Counting the bound states of the well r e^(−r) + 4e^(−3r)

In the continuum in three dimensions, H = −∇² + V(r) (ħ = 1, mass ½), with V(r) = −60(r e^(−r) + 4e^(−3r)). For E = 0, −6 and −14, limit the number N(ℓ) of levels below E with angular momentum ℓ, and the total Σ(2ℓ + 1)N(ℓ).

Limits and their constants are rounded outwards to the digits shown (lower ones down, upper ones up), before being turned into whole counts. The tables' limits and the percentages come from the printed numbers.

In t = ln r, N(ℓ) counts the levels of −d²/dt² − q below −λ², where λ = ℓ + ½ and q = r²(E − V). At E = 0, q = 60r²(r + 4e^(−2r))e^(−r), which peaks at r ≈ 3.0. As q ≤ 80.93 ≤ 9.5², only ℓ ≤ 8 can count (Hardy). Each nodal interval needs its own share of ∫q₊^p dt, where q₊ = max(q, 0) (Bargmann for p = 1, otherwise Glaser–Martin–Grosse–Thirring):
∫q₊ dt = 440/3 ≈ 146.67, times 1/2, gives N ≤ 73.34/λ
∫q₊² dt = 23075/3 ≈ 7691.7, times 3/16, gives N ≤ 1443/λ³
∫q₊⁴ dt ≈ 3.3502×10⁷, times 945/8192, gives N ≤ 3865000/λ⁷
∫√q₊ dt ≈ 25.162, times 2/π, gives N ≤ 16.02, as V is monotonic (Calogero–Cohn)
Solvable wells in t, with y ∝ r^b, give both limits. Morse's c + A(2y − y²) has ⌈(√A − √(λ² − c))/|b| − ½⌉ levels. Pöschl and Teller's c + Ay/(1 + y)² has ⌈(√(A + b²/4) − 2√(λ² − c))/b − ½⌉ levels. A negative count means none. Interval arithmetic proves:
(a) Aimed at ℓ = 6, y = √(r/3) allows q ≥ −243.13 + 320(2y − y²), so N ≥ ⌈35.277 − 2√(λ² + 243.13)⌉.
(b) Aimed at ℓ = 0, y = r/3.2 allows q ≥ −2.73 + 69(2y − y²), so N ≥ ⌈7.806 − √(λ² + 2.73)⌉.
(c) Aimed at ℓ = 6, y = (r/2.8)³ allows q ≤ 24.19 + 244y/(1 + y)², so N ≤ ⌈4.731 − 2√(λ² − 24.19)/3⌉ for λ² > 24.19.
(d) Aimed at ℓ = 0, y = (r/2.8)^(3/2) allows q ≤ 328y/(1 + y)², so N ≤ ⌈11.585 − 4λ/3⌉.
The table has the three integral limits that depend on λ, which are to be rounded down, and the lettered ones, which are to be rounded up. Then come the range that all the limits prove, Calogero and Cohn's included, and the true N from a validated node count.
ℓ | p=1 | p=2 | p=4 | (a) | (b) | (c) | (d) | proved | N
0 | 146.7 | 11600 | 495000000 | 4.07 | 6.07 | none | 10.92 | 7–11 | 8
1 | 48.9 | 428 | 227000 | 3.94 | 5.57 | none | 9.59 | 6–10 | 7
2 | 29.4 | 92.4 | 6340 | 3.69 | 4.80 | none | 8.26 | 5–9 | 6
3 | 20.96 | 33.7 | 601 | 3.31 | 3.93 | none | 6.92 | 4–7 | 5
4 | 16.3 | 15.9 | 104 | 2.81 | 3.01 | none | 5.59 | 4–6 | 4
5 | 13.4 | 8.68 | 25.4 | 2.20 | 2.06 | 3.09 | 4.26 | 3–4 | 3
6 | 11.3 | 5.26 | 7.89 | 1.49 | 1.09 | 1.90 | 2.92 | 2 | 2
7 | 9.78 | 3.43 | 2.90 | 0.67 | 0.12 | 0.96 | 1.59 | 1 | 1
8 | 8.63 | 2.35 | 1.21 | −0.25 | −0.86 | 0.11 | 0.26 | 0–1 | 0
The total, 204, is bracketed by 7 + 18 + 25 + 28 + 36 + 33 + 26 + 15 = 188 and 11 + 30 + 45 + 49 + 54 + 44 + 26 + 15 + 17 = 291. For ℓ ≤ 8, Bargmann alone allows 1276, and all the integrals 591. Numerically, as λ rises from ½, N drops at λ ≈ 0.84, 2.04, 3.10, 4.09, 5.06, 6.11, 7.24 and 8.42. These have Σλ ≈ 36.90 and Σλ³ ≈ 1441, which are 50% and 99.9% of their Lieb–Thirring limits, 73.34 and 1443.

At E = −6, q = −6r² + 60r³e^(−r) + 240r²e^(−3r), which peaks at r ≈ 2.1 and vanishes at 3.58. As q ≤ 43.53 ≤ 7.5², only ℓ ≤ 6 can count. The integrals are about 71.454, 2055.2, 2547100 and 16.155, so N ≤ 35.73/λ, 385.4/λ³, 293900/λ⁷ and 10.29.
(a) Aimed at ℓ = 0, y = (r/2)^(5/4) allows q ≥ −0.31 + 41(2y − y²), so N ≥ ⌈4.622 − 4√(λ² + 0.31)/5⌉.
(b) Aimed at ℓ = 4, y = (r/1.8)³ allows q ≤ 15.04 + 128y/(1 + y)², so N ≤ ⌈3.305 − 2√(λ² − 15.04)/3⌉ for λ² > 15.04.
(c) Aimed at ℓ = 0, y = r/3.1 allows q ≤ 57(2y − y²), so N ≤ ⌈7.050 − λ⌉.
ℓ | p=1 | p=2 | p=4 | (a) | (b) | (c) | proved | N
0 | 71.5 | 3090 | 37700000 | 4.02 | none | 6.55 | 5–7 | 5
1 | 23.9 | 115 | 17300 | 3.34 | none | 5.55 | 4–6 | 4
2 | 14.3 | 24.7 | 482 | 2.57 | none | 4.55 | 3–5 | 3
3 | 10.3 | 8.99 | 45.7 | 1.78 | none | 3.55 | 2–4 | 3
4 | 7.94 | 4.23 | 7.87 | 0.99 | 1.79 | 2.55 | 1–2 | 2
5 | 6.50 | 2.32 | 1.94 | 0.19 | 0.71 | 1.55 | 1 | 1
6 | 5.50 | 1.41 | 0.60 | −0.60 | −0.17 | 0.55 | 0 | 0
The total, 82, is bracketed by 5 + 12 + 15 + 14 + 9 + 11 = 66 and 7 + 18 + 25 + 28 + 18 + 11 = 107.

At E = −14, q = −14r² + 60r³e^(−r) + 240r²e^(−3r), which peaks at r ≈ 1.2 and vanishes at 2.31. As q ≤ 20.53 ≤ 5.5², only ℓ ≤ 4 can count. The integrals are about 37.901, 569.84, 175830 and 11.644, so N ≤ 18.96/λ, 106.9/λ³, 20290/λ⁷ and 7.42.
(a) Aimed at ℓ = 3, y = r/1.1 allows q ≥ −5.77 + 26(2y − y²), so N ≥ ⌈4.599 − √(λ² + 5.77)⌉.
(b) Aimed at ℓ = 0, y = (r/1.3)^(5/4) allows q ≥ −0.2 + 20(2y − y²), so N ≥ ⌈3.077 − 4√(λ² + 0.2)/5⌉.
(c) Aimed at ℓ = 3, y = r/1.2 allows q ≤ 1.36 + 20(2y − y²), so N ≤ ⌈3.973 − √(λ² − 1.36)⌉ for λ² > 1.36.
(d) Aimed at ℓ = 0, y = r/1.3 allows q ≤ 0.15 + 23(2y − y²), so N ≤ ⌈4.296 − √(λ² − 0.15)⌉.
ℓ | p=1 | p=2 | p=4 | (a) | (b) | (c) | (d) | proved | N
0 | 37.92 | 856 | 2600000 | 2.14 | 2.54 | none | 3.98 | 3–4 | 3
1 | 12.7 | 31.7 | 1190 | 1.76 | 1.82 | 3.03 | 2.85 | 2–3 | 3
2 | 7.59 | 6.85 | 33.3 | 1.13 | 1.04 | 1.77 | 1.83 | 2 | 2
3 | 5.42 | 2.50 | 3.16 | 0.35 | 0.25 | 0.68 | 0.82 | 1 | 1
4 | 4.22 | 1.18 | 0.55 | −0.51 | −0.55 | −0.37 | −0.18 | 0 | 0
The total, 29, is bracketed by 3 + 6 + 10 + 7 = 26 and 4 + 9 + 10 + 7 = 30.